Free energy of a mixed-spin Heisenberg cluster of six sites

Quantum spins a, d, e of size 3/2 and b, c, f of size 1 have H = ΣJ S·S′ = a·c + b·d + b·e + d·f + e·f + 3 (b·c + c·f). With ħ and Boltzmann's constant 1, bound F = −T ln Z at T = 2.

Bounds are rounded outwards (lower ones down, upper ones up), and the gaps between them come from the printed numbers.

There are 4³ × 3³ = 1728 states. With X = S(S + 1) = 15/4 and 2, the means mₙ of Hⁿ over them are m₁ = 0, m₂ = ΣJ²XX′/3 = (5×2×(15/4) + 2×9×2²)/3 = 73/2 and, with no triangles, m₃ = −ΣJ³XX′/6 = −(5×2×(15/4) + 2×27×2²)/6 = −169/4. Exact integer traces give the next ones as 88913/24, −589655/48, 52975789/96, −622944707/192.

Adding angular momenta, a·c ≥ −5/2, 3 c·(b + f) ≥ −9, b·(d + e) ≥ −4 and f·(d + e) ≥ −4, so H ≥ −39/2. Parallel spins give the ceiling 27/2.

Z/1728 is the mean over the spectrum of φ(x) = exp(−(1/2)x), whose derivatives alternate in sign. A Gauss, Radau or Lobatto rule replaces the spectrum by a few weighted nodes with the same first K moments. It fixes none, one or both of those two ends as nodes, and the others are the roots of an orthogonal polynomial. By Hermite's remainder it overestimates Z if it has a node at −39/2, and otherwise underestimates it.
K = 2: Radau gives (146/1667) φ(−39/2) + 0.9124 φ(73/39) ≈ 1502 + 0.4, so F ≥ −29.540.
   Radau gives (729/875) φ(−73/27) + (146/875) φ(27/2) ≈ 3.220 + 0.0002, so F ≤ −17.248.
K = 3: Lobatto gives 0.04205 φ(−39/2) + 0.8482 φ(−707/907) + 0.1097 φ(27/2) ≈ 721.3 + 1.3 + 0.0001, so F ≥ −28.076.
   Gauss, from the roots of 146x² + 169x − 5329, gives 0.4523 φ(−6.648) + 0.5477 φ(5.490) ≈ 12.56 + 0.04, so F ≤ −19.976.
K = 4: Radau, from the roots of 3702x² − 10023x − 108341, gives 0.01791686 φ(−39/2) + 0.5789 φ(−4.223) + 0.4032 φ(6.930) ≈ 307.3 + 4.8 + 0.01, so F ≥ −26.397.
   Radau, from the roots of 141366x² + 916467x − 3124427, gives 0.27233 φ(−8.9519) + 0.6695 φ(2.469) + 0.05814 φ(27/2) ≈ 23.932 + 0.195 + 7×10⁻⁵, so F ≤ −21.276.
K = 5: Lobatto, from the roots of x² + 2.702x − 25.05, gives 0.009838 φ(−39/2) + 0.3883 φ(−6.535) + 0.5581 φ(3.833) + 0.04376 φ(27/2) ≈ 168.76 + 10.19 + 0.08 + 5×10⁻⁵, so F ≥ −25.285.
   Gauss, from the roots of x³ + 2.7777x² − 98.284x − 59.134, gives 0.147425 φ(−11.1305) + 0.6275 φ(−0.5938) + 0.2251 φ(8.947) ≈ 38.51 + 0.84 + 0.003, so F ≤ −22.254.
K = 6: Radau, from the roots of x³ − 2.0158x² − 85.306x + 81.148, gives 0.0053875 φ(−39/2) + 0.23533 φ(−8.7684) + 0.5959 φ(0.9401) + 0.1634 φ(9.844) ≈ 92.42 + 18.87 + 0.37 + 0.001, so F ≥ −24.341.
   Radau, from the roots of x³ + 9.636414x² − 53.81872x − 210.7246, gives 0.0893747 φ(−12.5827) + 0.50682 φ(−2.8763) + 0.3737 φ(5.823) + 0.03011 φ(27/2) ≈ 48.25 + 2.14 + 0.02 + 4×10⁻⁵, so F ≤ −22.749.

Twenty traces took 1 s. Gaps are relative to −T ln 1728 − F, which is 8.33 at the last row's midpoint, and some odd K are skipped.
K | F ≥ | F ≤ | gap
6 | −24.341 | −22.749 | 19%
7 | −23.768 | −23.022 | 9.0%
8 | −23.461 | −23.153 | 3.7%
9 | −23.316 | −23.205 | 1.3%
10 | −23.262 | −23.225 | 0.44%
12 | −23.2368 | −23.2337 | 0.037%
14 | −23.23467 | −23.23447 | 0.0024%
16 | −23.2345356 | −23.2345264 | 0.00011%
17 | −23.2345304 | −23.2345284 | 2.4×10⁻⁵%
For the lower bound at K = 6, the bond-by-bond floor −49/2 gives −26.070, and the floor −17.09 from a certified diagonalization gives −23.740.

The susceptibility has χT = tr M²e^(−H/T)/Z, with M = ΣSᶻ. The same rules bound that trace, on the spectrum weighted by M², and it is divided by the opposite bound on Z. The mean of M² over all states is ΣX/3 = 23/4, that of M²H is (2/9)ΣJXX′ = 41/3, and higher powers of H give 18803/72, 20573/16, 7909273/288, 87648097/576. With K = 12:
T | F ≥ | F ≤ | χT ≥ | χT ≤
8 | −61.998 | −61.997 | 4.410 | 4.411
4 | −34.515 | −34.514 | 3.605 | 3.606
2 | −23.237 | −23.233 | 2.710 | 2.721
1 | −19.47 | −19.24 | 1.51 | 2.61
1/2 | −19.10 | −17.64 | 0.05 | 43.13